Boundary terms in a cluster bound for the ionic Hubbard model on a chain with four-rings, hexagons and four sites per cell at n = 1

Spin-½ electrons move on an infinite one-dimensional lattice with sites A, B, C and D in each cell. Each cell's bonds, with the far end's cell offset in brackets, are of three types:
  α: A–C, A–D
  β: B–C, D–B(1)
  γ: A–D(1), C–A(1)
Coordination numbers are 4 for A, 2 for B, and 3 for C and D.

  H = −Σ_bonds t T_ij + Σ_sites [(U/2) q_i² + ε q_i],

with T_ij = Σ_σ (c†_iσ c_jσ + h.c.) and q_i = n_i − 1. Here t = 1 and U = 6; ε = −3 on A and B; ε = 3 on C and D. There is n = 1 electron per site, and e is the ground-state energy per site.

Take the cluster A0 C0 A1 D1 B2 C2, with sites numbered 1 to 6 in that order. Sites are named by position, so B1 is site B of cell 1. Which equalities between the means of equivalent operators raise its lower bound on e most, starting from equal weights?

Bounds are rounded outwards (lower ones down, upper ones up). Gaps and percentages come from the printed numbers.

Averaging a ground state over the lattice's symmetries keeps its energy and gives equivalent terms equal means. The equivalent sites are C ~ D. So if a cluster operator h has the same total coefficient, for each type of term, as one cell of H − μ Σ q_i, then 4e = ⟨h⟩, which is at least the lowest level λ of h over all sectors of particle number and Sᶻ. Each bound has its own best μ, and a cluster's means refer to a mixture of the lowest states of h with the right density. The cluster has the bonds α 12 34, β 45 56, γ 14 23. Equal weights give
  h = −(T_12 + T_14 + T_23 + T_34 + T_45 + T_56) + 1.5(q_1² + q_3²) + 3 q_5² + 2(q_2² + q_4² + q_6²) − 1.5(q_1 + q_3) − 3 q_5 + 2(q_2 + q_4 + q_6) − μ[0.5(q_1 + q_3) + q_5 + (2/3)(q_2 + q_4 + q_6)],
and e ≥ −1.3668 at μ ≈ 0.74. The largest sector has 400 states. Some of the means that should agree are (uncertified)
  q_2² 0.565, q_4² 0.573, q_6² 0.611;
  q_2 −0.525, q_4 −0.524, q_6 −0.600;
  T_12 1.001, T_34 0.841;
  T_45 0.820, T_56 1.351;
  T_14 0.841, T_23 1.001.

Upper bounds come from trial states. Uncorrelated sites, filled at random so as to minimize just the on-site terms, have energy 0. A Hartree–Fock state with no appreciable local spins and about equal densities on equivalent sites gives e ≤ −1.0358. Matrix-product states of bond dimension 16, 40 and 100 give e ≤ −1.0596, −1.1296 and −1.1398. A gap is the distance from a lower bound to −1.1398, relative to the energy 1.1398 gained over the uncorrelated sites.

If operators F and G are equivalent in the lattice, a multiple of F − G may be added to h, and the best one forces ⟨F⟩ = ⟨G⟩. We write P_ij = c†_i↑ c†_i↓ c_j↓ c_j↑ + h.c., X_ij = Σ_σ (c†_iσ c_jσ + h.c.)(n_i,−σ − ½), Y_ij = Σ_σ (c†_iσ c_jσ + h.c.)(n_i,−σ − n_j,−σ)² and R_kij = c†_k↑ c†_k↓ (c_i↓ c_j↑ + c_j↓ c_i↑) + h.c. For the five types of operator whose means disagree most, among simple ones on up to three orbitals, imposing just the most violated relation gives
  Y_56 − Y_45, with mean 0.628: e ≥ −1.3450;
  T_56 − T_45, with mean 0.531: e ≥ −1.3490;
  X_45 − X_65, with mean 0.285: e ≥ −1.3368;
  X_56 − X_54, with mean 0.221: e ≥ −1.3514;
  q_4² T_56 − q_6² T_45, with mean 0.195: e ≥ −1.3635.
Each step below makes such trials and keeps the best, reoptimizing all coefficients. An arrow is a translation, and ~ another symmetry.
step | F | G | their sites | ⟨F⟩, ⟨G⟩ before | both after | lower bound | its rise as a share of the starting gap
1 | X_45 | X_65 | D1 B2 ~ C2 B2 | −0.265, −0.550 | −0.417 | −1.3368 | 13%
2 | Y_23 | Y_14 | C0 A1 ~ A0 D1 | 0.905, 0.556 | 0.607 | −1.3223 | 6.4%
3 | Y_12 | Y_34 | A0 C0 ~ A1 D1 | 1.057, 0.643 | 0.728 | −1.2997 | 10%
4 | Y_56 | Y_45 | B2 C2 ~ D1 B2 | 1.102, 0.780 | 0.890 | −1.2909 | 3.9%
5 | q_4 T_56 | q_6 T_45 | D1 B2 C2 ~ C2 D1 B2 | −0.503, −0.773 | −0.569 | −1.2784 | 5.5%
6 | q_4 | q_2 | D1 ~ C0 | −0.470, −0.618 | −0.501 | −1.2717 | 3.0%
7 | R_213 | R_413 | C0 A0 A1 ~ D1 A0 A1 | 0.205, 0.108 | 0.146 | −1.2690 | 1.2%
8 | P_34 | P_12 | A1 D1 ~ A0 C0 | 0.069, 0.038 | 0.055 | −1.2681 | 0.4%
9 | q_4² T_56 | q_6² T_45 | D1 B2 C2 ~ C2 D1 B2 | 0.624, 0.597 | 0.620 | −1.2648 | 1.5%

Steps 1, 2, 3, 4, 5, 7, 8 and 9 bring in operators that h did not contain. Rounded to three decimals, the final certificate, at μ = −0.528, adds to h
  0.425(X_45 − X_65) + 0.503(Y_23 − Y_14) + 0.515(Y_12 − Y_34) + 0.582(Y_56 − Y_45) + 1.17(q_4 T_56 − q_6 T_45) + 0.365(q_4 − q_2) + 0.243(R_213 − R_413) + 0.179(P_34 − P_12) + 0.839(q_4² T_56 − q_6² T_45).
With 0, 1, 2, … electrons the lowest levels are about 9.89, 4.08, 0.23, −2.93, −4.71, −5.051, −5.059, −5.059, −4.59, −2.86, 1.41, 7.64, 14.11. The proved minimum gives e ≥ −5.0593/4 ≥ −1.2649. A separate certificate, not shown, has less rounded coefficients, and its own minimum over all particle numbers gives −1.2648.

Optimizing the weights of H's terms imposes 9 relations and gives −1.2576. Whole families, with S_i the spin at i and S_ij = ½ c†_i σ c_j + h.c. (σ being the Pauli matrices), add to that:
family | more relations | lower bound | share of that gap closed
+ X_ij | 9 | −1.2540 | 3.1%
+ S_k·S_ij | 7 | −1.2549 | 2.3%
+ S_i·S_j | 3 | −1.2555 | 1.8%
+ q_i q_j² | 9 | −1.2557 | 1.6%
+ q_k T_ij | 7 | −1.2558 | 1.5%
+ q_k S_i·S_j | 7 | −1.2560 | 1.4%
+ q_k² T_ij | 7 | −1.2563 | 1.1%
+ q_k² S_i·S_j | 7 | −1.2563 | 1.1%
+ P_ij | 3 | −1.2564 | 1.0%
+ R_kij | 7 | −1.2569 | 0.6%
+ q_i q_j | 3 | −1.2570 | 0.5%
+ q_i² q_j² | 3 | −1.2573 | 0.3%
+ the families on up to two orbitals together | 33 | −1.2523 | 4.5%
+ the families on up to three orbitals together | 77 | −1.2504 | 6.1%
The first eight families' largest mismatches at the optimized weights are X_56 0.358 against X_54 0.318; S_1·S_23 0.130 against S_3·S_14 0.100; S_4·S_5 −0.164 against S_5·S_6 −0.195; q_4 q_1² −0.384 against q_2 q_3² −0.397; q_2 T_13 0.178 against q_4 T_13 0.150; q_4 S_1·S_3 0.006 against q_2 S_1·S_3 −0.004; q_4² T_13 −0.207 against q_2² T_13 −0.233; q_6² S_4·S_5 −0.099 against q_4² S_5·S_6 −0.109.
The families Y_ij and q_k q_i q_j, with five relations in all, gain next to nothing alone and have no row. The last row took 6 s from a warm start, and the nine chosen relations reach 88% of its gain over their starting point.

The gap 0.1106 of the best bound splits among the terms of H by the difference of their uncertified means:
term | coefficient per site | mean in the bound | in the best trial state | part of the gap
q_i² on A | 0.75 | 0.6310 | 0.5748 | −0.042
q_i on A | −0.75 | 0.6018 | 0.5354 | 0.050
q_i² on B | 0.75 | 0.4464 | 0.5663 | 0.090
q_i on B | −0.75 | 0.4113 | 0.5424 | −0.098
q_i² on C and D | 1.5 | 0.5458 | 0.5706 | 0.037
q_i on C and D | 1.5 | −0.5066 | −0.5389 | −0.048
T_ij on α bonds | −0.5 | 0.8581 | 0.7833 | 0.037
T_ij on β bonds | −0.5 | 0.9986 | 1.0267 | −0.014
T_ij on γ bonds | −0.5 | 0.8581 | 0.6599 | 0.099

Result: −1.2504 ≤ e ≤ −1.1398, a gap of 9.7%. The lower bound comes from adding the families on up to three orbitals together, by a separate certificate that is not shown. The best mean-field energy found, −1.0358, is too high by 0.1040 to 0.2146.